Spin-3/2 Ising model on the stretched triangular lattice, with J₁, J₂, h and D

The infinite stretched triangular lattice consists of the integer points (x, y) with x + y even, with metric R² = x² + 5y². Each site has a doubled spin S = ±1 or ±3, and H = Σ J SᵢSⱼ + Σ D Sᵢ² − Σ h Sᵢ, counting each pair once, with couplings labelled by symmetry class.

class | R² | example | pairs per site
1 | 4 | (0,0) to (2,0) | 1
2 | 6 | (0,0) to (1,1) | 2

Bound the ground-state energy per site, E₀, for (J₁, J₂, h, D) = (−3, 1, 8, 2), (2, −1, 9, 2), (6, 5, 12, 5) and (6, −4, 7, 7).

With spatial averages M = ⟨S⟩, Q = ⟨S²⟩ and C = ⟨SᵢSⱼ⟩, the energy per site is E = J₁C₁ + 2J₂C₂ − hM + DQ. An inequality that holds in every state of a small cluster can be averaged over all the cluster's symmetry images. That makes it a linear constraint on these moments in any configuration, periodic or not. Below, a, b, c, … are the values on a cluster's sites, in order, and brackets give the classes of their pairs. Each step adds a constraint that the last optimum violates, and minimizes E again. The steps were picked from a wider search, with the final certificate known.

For (−3, 1, 8, 2), E = −8M + 2Q − 3C₁ + 2C₂. Term by term, E ≥ −67 at the moments (M, Q, C₁, C₂) = (3, 1, 9, −9).
On the site a (0,0), ⟨(a−2)²⟩ = 4 − 4M + Q ≥ 1, as the sum is odd, so L₁ = 3 − 4M + Q ≥ 0. It was −8 at the last optimum; now linear programming gives E ≥ −51 at (3, 9, 9, −9).
On (0,0), (1,1) [in class 2], (a+b−3)² ≥ 1 gives L₂ = 4 − 6M + Q + C₂ ≥ 0. It was −14; now E ≥ −113/3 at (−2/3, 1, 9, −9).
On the sites of L₂, (a+b−1)² ≥ 1 gives L₃ = −2M + Q + C₂ ≥ 0. It was −20/3; now E ≥ −31 at (1, 1, 9, 1).
On (0,0), (2,0) [in class 1], (a−b+1)² ≥ 1 gives L₄ = Q − C₁ ≥ 0. It was −8, but (1, 9, 9, −7) still reaches −31.
On the sites of L₂, −3a − 3b + ab ≥ −9 in all 4² states, so L₅ = 9 − 6M + C₂ ≥ 0. It was −4; now E ≥ −27 at (0, 9, 9, −9).
The certificate is E + 27 = 2L₄ + (4/3)L₅ + (9 − C₁) + (2/3)(9 + C₂), in which no term is negative. From above, a search of periodic cells suggests S = −3 where x ≡ 0 mod 2; otherwise S = +3 (2-site cell). Per cell SᵢSⱼ sums to 18 over 2 and −36 over 4 pairs, which matches the optimum, so E₀ = −27.
Relative to the ordering energy (a uniformly random configuration’s energy minus this one’s), 10 + 27 = 37, the gap went 108%, 65%, 29%, 11%, 11%, 0, and dropping one constraint reopens it to 11% (L₄) or 11% (L₅). For general couplings the multipliers are D on L₄, h/6 on L₅, −J₁ − D on (9 − C₁) and (12J₂ − h)/6 on (9 + C₂). Varying h alone, the proof holds for 0 ≤ h ≤ 12. Above 12 the structure is beaten by S = +3 everywhere, with moments (3, 9, 9, 9).

For (2, −1, 9, 2), E = −9M + 2Q + 2C₁ − 2C₂. With L₁ to L₅, E ≥ −45 at (3, 9, −9, 9).
On the sites of L₄, (a+b−3)² ≥ 1 gives L₆ = 4 − 6M + Q + C₁ ≥ 0. It was −14; now E ≥ −28 at (−2/3, 1, −9, 9).
On the sites of L₄, (a+b−1)² ≥ 1 gives L₇ = −2M + Q + C₁ ≥ 0. It was −20/3; now E ≥ −23 at (1, 1, 1, 9).
On the sites of L₂, (a−b+1)² ≥ 1 gives L₈ = Q − C₂ ≥ 0. It was −8, but (1, 9, −7, 9) still reaches −23.
On the sites of L₄, −3a − 3b + ab ≥ −9 in all 4² states, so L₉ = 9 − 6M + C₁ ≥ 0. It was −4; now E ≥ −18 at (0, 9, −9, 9).
On the triangle a (0,0), b (2,0), c (1,1) [ab in class 1; ac, bc in 2], (a+b−c−2)² ≥ 1 gives L₁₀ = 3 − 4M + 3Q + 2C₁ − 4C₂ ≥ 0. It was −24; now E ≥ −10 at (2, 5, 3, 4).
The certificate is E + 10 = (1/4)L₁ + (1/4)L₆ + (3/4)L₉ + (1/2)L₁₀. Take S = +3 where x − y ≡ 0 mod 4; otherwise S = +1 (2-site cell). Per cell SᵢSⱼ sums to 6 over 2 and 16 over 4 pairs, which matches the optimum, so E₀ = −10.
Relative to the ordering energy, 10 + 10 = 20, the gap went 175%, 90%, 65%, 65%, 40%, 0, and dropping one constraint reopens it to 1.3% (L₁), 1.8% (L₆), 13% (L₉) or 40% (L₁₀). As M = 2 − (1/4)L₁ + (1/4)L₆ − (1/4)L₉, any configuration within ε of E₀ has 2 − ε ≤ M ≤ 2 + ε.

For (6, 5, 12, 5), E = −12M + 5Q + 6C₁ + 10C₂. With L₁ to L₁₀, E ≥ −99 at (0, 9, −9, −9).
On the sites of L₁₀, (a+b+c)² ≥ 1 gives L₁₁ = −1 + 3Q + 2C₁ + 4C₂ ≥ 0. It was −28; now E ≥ −101/3 at (7/9, 9, −13/3, −13/3).
On the sites of L₁₀, (a+b+c−2)² ≥ 1 gives L₁₂ = 3 − 12M + 3Q + 2C₁ + 4C₂ ≥ 0. It was −16/3; now E ≥ −31 at (1/3, 9, −7, −3).
On the sites of L₁₀, (2a+2b+c−2)² ≥ 1 gives L₁₃ = 3 − 20M + 9Q + 8C₁ + 8C₂ ≥ 0. It was −8/3; now E ≥ −91/3 at (1/3, 9, −19/3, −10/3).
On the sites of L₁₀, ab + ac + bc ≥ −9 in all 4³ states, so L₁₄ = 9 + C₁ + 2C₂ ≥ 0. It was −4; now E ≥ −65/3 at (1/3, 19/3, −13/3, −7/3).
On the sites of L₁₀, −6a − 6b − 4c + 3a² + 3b² + c² + 6ab + 4ac + 4bc ≥ −3 in all 4³ states, so L₁₅ = 3 − 16M + 7Q + 6C₁ + 8C₂ ≥ 0. It was −8/3; now E ≥ −61/3 at (1/3, 19/3, −3, −3).
The certificate is E + 61/3 = (1/6)L₁₁ + (1/3)L₁₂ + 2L₁₄ + (1/2)L₁₅. Take S = −3 where x ≡ 0 mod 3; S = +3 for 2; otherwise S = +1 (3-site cell). Per cell SᵢSⱼ sums to −9 over 3 and −18 over 6 pairs, which matches the optimum, so E₀ = −61/3.
Relative to the ordering energy, 25 + 61/3 = 136/3, the gap went 174%, 29%, 24%, 22%, 2.9%, 0, and dropping one constraint reopens it to 2.4% (L₁₁), 3.5% (L₁₂), 18% (L₁₄) or 2.9% (L₁₅). The simpler choice of S = −3 where x − y ≡ 0 mod 4; otherwise S = +3 (2-site cell) has moments (0, 9, −9, 0), so the certificate's nonzero terms are L₁₁ = 8, L₁₂ = 12 and L₁₅ = 12, and it lies (1/6)·8 + (1/3)·12 + (1/2)·12 = 34/3 above the lower bound.

For (6, −4, 7, 7), E = −7M + 7Q + 6C₁ − 8C₂. With L₁ to L₁₅, E ≥ −70/3 at (−3, 11/3, −9, 2).
On the sites of L₁₀, (a+b−c)² ≥ 1 gives L₁₆ = −1 + 3Q + 2C₁ − 4C₂ ≥ 0. It was −16; now E ≥ −7 at (0, 9, −9, 2).
On the sites of L₁₀, −6a − 6b + 4c + 3a² + 3b² + c² + 6ab − 4ac − 4bc ≥ −3 in all 4³ states, so L₁₇ = 3 − 8M + 7Q + 6C₁ − 8C₂ ≥ 0. It was −4; now E ≥ −11/3 at (−2/3, 23/3, −9, 1).
On the sites of L₁₀, (2a+2b−c)² ≥ 1 gives L₁₈ = −1 + 9Q + 8C₁ − 8C₂ ≥ 0. It was −12; now E ≥ −3 at (0, 9, −7, 3).
On a cluster of 4 sites, optimized weights (not listed), checked on all 4⁴ states, give L₁₉ = 3 + 2Q + 2C₁ − 3C₂ ≥ 0. It was −2; now E ≥ −14/5 at (1/5, 29/5, −23/5, 9/5).
The certificate is E + 14/5 = (3/40)L₁₆ + (7/8)L₁₇ + (1/20)L₁₈ + (1/10)L₁₉. Take S = −3 where x ≡ 0 mod 5; S = +3 for 2, 3; otherwise S = −1 (5-site cell). Per cell SᵢSⱼ sums to −23 over 5 and 18 over 10 pairs, which matches the optimum, so E₀ = −14/5.
Relative to the ordering energy, 35 + 14/5 = 189/5, the gap went 54%, 11%, 2.3%, 0.53%, 0, and dropping one constraint reopens it to 0.79% (L₁₆), 9.1% (L₁₇), 0.53% (L₁₈) or 0.53% (L₁₉). For general couplings the multipliers are (32D − 44J₁ − 16J₂ − 3h)/40 on L₁₆, h/8 on L₁₇, (2J₁ + 8J₂ − h + 4D)/20 on L₁₈ and (12J₁ − 12J₂ − h − 16D)/10 on L₁₉. Varying h alone, the proof holds for 0 ≤ h ≤ 8.

The searches whose results were kept took 0.3 s.